Barta bounds for the 3dσ level of NH⁷⁺ at R = 1

An electron in ℝ³ has H = −½Δ − 7/r_A − 1/r_B in atomic units, with A and B fixed 1 apart. With ξ = r_A+r_B and η = r_B−r_A, 3dσ is f(ξ)g(η), where f has no node and g has 2 nodes. We enclose its energy E without any integral.

Bounds are rounded outwards (lower ones down, upper ones up). Gaps come from the printed bounds.

For E = −2p², 2r_Ar_B(H−E) acts on fg as the sum of
X = −(ξ²−1)∂² − 2ξ∂ + p²(ξ²−1) − 8ξ and Y = −(1−η²)∂² + 2η∂ + p²(1−η²) − 6η.
X's lowest eigenvalue α and Y's third β grow with p and cancel at 3dσ, so α + β ≥ 0 at some p proves E ≥ −2p². Barta's inequality, applied between the nodes, keeps them within the ranges of Xf/f and Yg/g for trial functions with the right numbers of nodes. These ratios have poles unless Xf and Yg vanish at the nodes.

From below, take p = 1.412, t = (ξ−1)/(ξ+1) in [0,1), and f = (ξ+1)^(1.8329) e^(−1.412ξ)h(t). Then Xf/f has the term (2.824×2.8329 − 8)ξ ≥ 0.0001096, and the rest is −7.0090 − 3.3595t − [t(1−t)²h″ + (1 − 3.9822t − 2.6658t²)h′]/h. Put h = exp(∫v dt) with v = 0.6456. That makes the rest
−7.6546 − 1.2054t + 2.5546t² − 0.4168t³,
whose turning and end values are −7.6546 at t = 0, −7.8028 at 0.25 and −6.7222 at 1. Adding the ξ term's 0.0001096, α ≥ −7.803.
Put g = (η+0.1211)(η−0.7962)exp(∫v dη) with v = ℓ + (η+0.1211)(η−0.7962)(−0.0343 + 0.0057η), where ℓ ≈ 0.9828 + 0.1282η has the least degree that makes Yg vanish at −0.1211 and 0.7962. Then Yg/g = 1.9937 − 6η − 1.9937η² − (1−η²)(1.1232 + 0.2211η − 0.0354η² − 0.0003η³ + 0.0032η⁴ − 0.0004η⁵ + (3×10⁻⁵)η⁶) + 2η(0.9861 + 0.1508η − 0.0381η² + 0.0057η³) − (−6.9341 − 4.2491η − 0.5364η² + 0.1449η³ − 0.0228η⁴), the last bracket coming from differentiating the factor (η+0.1211)(η−0.7962). That is
7.8047 + 0.0002η + 0.0028η² + 0.0002η³ − 0.0044η⁴ + 0.0002η⁵ + 0.0031η⁶ − 0.0004η⁷ + (3×10⁻⁵)η⁸,
whose turning and end values are 7.8062 at η = −1, 7.8047 at −0.03 and 7.8064 at 1. So β ≥ 7.804, α + β ≥ 0.001, and E ≥ −2(1.412)² ≥ −3.988. Here and below, coefficients are shown rounded, but each step and value uses the exact ones.

From above, take p = 1.36, and f = (ξ+1)^(1.941) e^(−1.36ξ)h(t). Then Xf/f has the term (2.72×2.941 − 8)ξ ≤ −0.00048, and the rest is −7.221 − 3.767t − [t(1−t)²h″ + (1 − 3.558t − 2.882t²)h′]/h. Put h = exp(∫v dt) with v = 0.585. That makes the rest
−7.806 − 2.028t + 2.370t² − 0.342t³,
whose turning and end values are −7.806 at t = 0, −8.271 at 0.48 and −7.806 at 1. Adding the ξ term's −0.00048, α ≤ −7.80.
Put g = (η+0.119)(η−0.795)exp(∫v dη) with v = ℓ + (η+0.119)(η−0.795)(−0.029 + 0.005η), where ℓ ≈ 0.985 + 0.102η has the least degree that makes Yg vanish at −0.119 and 0.795. Then Yg/g = 1.850 − 6η − 1.850η² − (1−η²)(1.097 + 0.174η − 0.034η² + 0.002η³ + 0.002η⁴ − 0.0003η⁵ + (3×10⁻⁵)η⁶) + 2η(0.988 + 0.121η − 0.032η² + 0.005η³) − (−7.018 − 4.202η − 0.426η² + 0.123η³ − 0.02η⁴)
= 7.770 + 0.005η − 0.050η² − 0.015η³ − 0.007η⁴ + 0.002η⁵ + 0.002η⁶ − 0.0003η⁷ + (3×10⁻⁵)η⁸,
whose turning and end values are 7.724 at η = −1, 7.770 at 0.05 and 7.707 at 1. So β ≤ 7.77, α + β ≤ −0.03, and E ≤ −2(1.36)² ≤ −3.69.

At p = 1.412, α's floor −7.803 becomes −10.37 without the coefficient 0.6456. At p = 1.412, β's floor 7.804 becomes 7.08 with the node −0.1211 at −0.1711, 7.10 with the node −0.1211 at −0.0711, 4.41 with the node 0.7962 at 0.7462, 4.54 with the node 0.7962 at 0.8462, 7.69 without the coefficient −0.0343 and 7.788 without the coefficient 0.0057. Without (ξ+1)^(1.8329), Xf/f would fall like −5.176ξ and give no bound.

Tuning p, the nodes and the polynomials in the two exponents, of the listed degrees in t and η, gives these bounds on E. It starts from a fit to the finite-difference results below. The slack is how far the floors lie under α and β at the true p.
degrees | lower | upper | gap/(−E) | slack under α, β | time
0, 2 | −5.56 | −3.16 | 61% | 3, 0.07 | 90 ms
0, 3 | −5.48 | −3.19 | 58% | 3, 0.007 | 0.1 s
1, 4 | −3.99 | −3.74 | 6.3% | 0.05, 0.0001 | 0.1 s
1, 5 | −3.99 | −3.74 | 6.3% | 0.05, 0.0001 | 0.1 s
2, 6 | −3.962 | −3.945 | 0.43% | 0.02, 1×10⁻⁵ | 0.1 s
3, 8 | −3.9518 | −3.9497 | 0.053% | 0.0006, <10⁻⁶ | 0.2 s
4, 10 | −3.95141 | −3.95121 | 0.0051% | 0.0002, <10⁻⁶ | 0.2 s

Finite differences, uncertified, give E ≈ −3.95128 and α = −β ≈ −7.797, with g vanishing at η ≈ −0.121 and 0.796.